Weighted clusters for a compass–Γ-type model on the diamond-decorated diamond lattice, K = (−1, −1), Γ = 0.5

Spins 1/2 with Pauli matrices σ = (X, Y, Z) sit on the infinite diamond lattice with every bond replaced by a bonded pair of sites, each joined to both its ends. Its 3D cell has ten sites (A1, A2, B1 to B8), and B2(0,0,1) is B2 shifted by (0,0,1) cells. Each cell's 20 bonds form two symmetry classes:
class 1, K₁ = −1: x-bonds A1–B3, A1–B4, A1–B5, A1–B8, A2–B1, A2–B2(0,0,1), A2–B6(−1,0,0), A2–B7(0,−1,0); y-bonds A1–B1, A1–B2, A1–B6, A1–B7, A2–B3, A2–B4(−1,0,0), A2–B5(0,0,1), A2–B8(0,−1,0) (making a connected net)
class 2, K₂ = −1: z-bonds B1–B3, B2–B5, B4–B6, B7–B8 (making dimers)
H = Σ K σᵞᵢσᵞⱼ + Γ Σ (σᵅᵢσᵝⱼ + σᵝᵢσᵅⱼ) counts each bond once, with Γ = 0.5. Here γ is the bond's own axis, and α and β are the other two. Bound the ground-state energy per site, e.

Bounds are rounded outwards (lower ones down, upper ones up). Gaps and percentages come from the printed numbers.

Let k₁, k₂ be the means of ⟨σᵞσᵞ⟩ over each class and g₁, g₂ those of ⟨σᵅσᵝ + σᵝσᵅ⟩ over each class. Then e = −1.6 k₁ − 0.4 k₂ + 0.8 g₁ + 0.2 g₂. A symmetry that permutes the bonds' axes permutes X, Y and Z with them, by a rotation that includes time reversal if the permutation is odd. One bond is diagonal in Bell states, with levels 1, 1, −2, 0. Term by term, e ≥ −2 × 2 = −4.0000.

Any state bounds e from above. These repeat a unit along the given cell vectors, perhaps with commuting or disjoint gates on top, so that interval arithmetic can evaluate them on the infinite lattice.
optimized unit | repeated by | e ≤
ten unentangled spins | (1,0,0) (0,1,0) (0,0,1) | −1.1839
ten spins with 20 commuting gates exp(−iθSᶻSᶻ), one a bond, in local axes | (1,0,0) (0,1,0) (0,0,1) | −1.4570
one 11-site and one 9-site cluster | (1,0,0) (1,−1,1) (0,1,1) | −1.4000
one 10-site cluster joined by two 4-site gates | (1,0,0) (0,1,0) (0,0,1) | −1.4839

For Anderson's cluster bound, spread one cell's total couplings, −16 for k₁, −4 for k₂, 8 for g₁ and 2 for g₂, over the matching terms in a cluster, to make an operator W. Averaged over its symmetry copies, ⟨W⟩ = 10e in the ground state, so e ≥ λ/10 for its lowest eigenvalue λ. The weights can be tuned, and other terms added with weights that cancel over equivalent places, since neither changes that average. These are four of 10 clusters tried with tuned weights, each the best trade-off of bound and simplicity in its size range:
I, a class-2 bond with its two neighbours: B1, B3, A1, A2
II, A1 with five of its eight neighbours and one further site: A1, B1, B3, A2, B2, B6, B7
III, A1 with seven of its eight neighbours: A1, B1, B2, B6, B7, B4, B5, B8
IV, A1 with seven of its eight neighbours and three further sites: A1, B1, B2, B6, B7, B4, B5, B8, A2(1,0,0), A2(0,1,0), A2(0,0,−1)

The table has certified lower bounds on e, with the number of free weights in brackets. The gap is from a row's best bound to the best trial state's energy, relative to that energy's magnitude, 1.4839.
cluster | sites | bonds by class | equal weights | tuned weights | added pair terms | added four-site terms | gap | seconds
I | 4 | 4+1 | −1.9404 | none free | none free | none free | 31% | <0.1
II | 7 | 7+1 | −1.9092 | −1.7412 (8) | −1.6449 (62) | −1.6229 (188) | 9.4% | 20
III | 8 | 7+3 | −1.7864 | −1.7569 (4) | −1.5661 (52) | not run | 5.5% | 2
IV | 11 | 13+3 | −1.7092 | −1.5917 (8) | not run | not run | 7.3% | 7
On III, tuned weights close 9.8% of the gap from −1.7864 and added pair terms 63%.

Number the sites of IV from 1 to 11. Each row's terms share its weight evenly.
for | terms | equal weight | mean in a ground state of that W | tuned weight
k₁ | 1–2 | −16/13 | 0.708 | −0.6
k₁ | 1–3, 1–4, 1–5 | −48/13 | 0.406 | −4.8
k₁ | 1–6, 1–7, 1–8 | −48/13 | 0.327 | −4.6
k₁ | 3–11, 4–9, 5–10 | −48/13 | 0.547 | −3
k₁ | 6–9, 7–11, 8–10 | −48/13 | 0.571 | −3
k₂ | 3–7, 4–6, 5–8 | −4 | 0.501 | −4
g₁ | 1–2 | 8/13 | −0.837 | 0.7
g₁ | 1–3, 1–4, 1–5 | 24/13 | −0.505 | 3.4
g₁ | 1–6, 1–7, 1–8 | 24/13 | −0.618 | 3.5
g₁ | 3–11, 4–9, 5–10 | 24/13 | −0.986 | 0.2
g₁ | 6–9, 7–11, 8–10 | 24/13 | −1.077 | 0.2
g₂ | 3–7, 4–6, 5–8 | 2 | −0.492 | 2
Equal weights let k₁ be 0.327 on 1–6 but 0.708 on the equivalent 1–2. Tuning gives these two terms the weights −1.5 and −0.60, and both means become 0.415 in a mixture of the tuned W's lowest states. With these rounded weights, interval Cholesky factorization proves W ≥ −15.9185, so e ≥ −1.5919. The table's −1.5917 comes from a separate certificate, with the weights tuned to seven decimals.

The best lower bound is the table's entry for III with added pair terms, whose certificate isn't printed. So −1.5661 ≤ e ≤ −1.4839, which is 0.3000 to 0.3822 below the unentangled state's −1.1839. Diagonalizing 10 sites with periods (1,0,0) (0,1,0) (0,0,1) gives an uncertified −1.5122.
uncertified mean | optimum of cluster III | best trial state | difference × coefficient in e
k₁ | 0.4259 | 0.3238 | 0.1634
k₂ | 0.6181 | 0.7114 | −0.0373
g₁ | −0.6022 | −0.6686 | −0.0531
g₂ | −0.7776 | −0.7319 | 0.0091
The last column adds up to 0.0821, which differs from cluster III's gap of 0.0822 owing to rounding.

Retuning cluster II, without added terms, at other values of Γ gives these bounds, beside its uncertified means:
Γ | e ≥ | k₁ | k₂ | g₁ | g₂
−0.1 | −1.2050 | 0.58 | 0.43 | 0.48 | 0.60
0.1 | −1.2001 | 0.59 | 0.42 | −0.43 | −0.47
0.3 | −1.4440 | 0.51 | 0.50 | −0.69 | −0.77
0.7 | −2.0528 | 0.45 | 0.56 | −0.79 | −0.79
0.9 | −2.3705 | 0.44 | 0.57 | −0.80 | −0.78
1.3 | −3.0139 | 0.42 | 0.59 | −0.82 | −0.78
Used as a trial state at another Γ, the original ground state has energy e + (1.6 g₁ + 0.4 g₂)(Γ − 0.5), which can't be below that row's bound. Since e ≤ −1.4839, Γ = 1.3 gives 1.6 g₁ + 0.4 g₂ ≥ (−3.0139 + 1.4839)/0.8 ≥ −1.913 and Γ = 0.1 gives 1.6 g₁ + 0.4 g₂ ≤ (−1.2001 + 1.4839)/(−0.4) ≤ −0.709.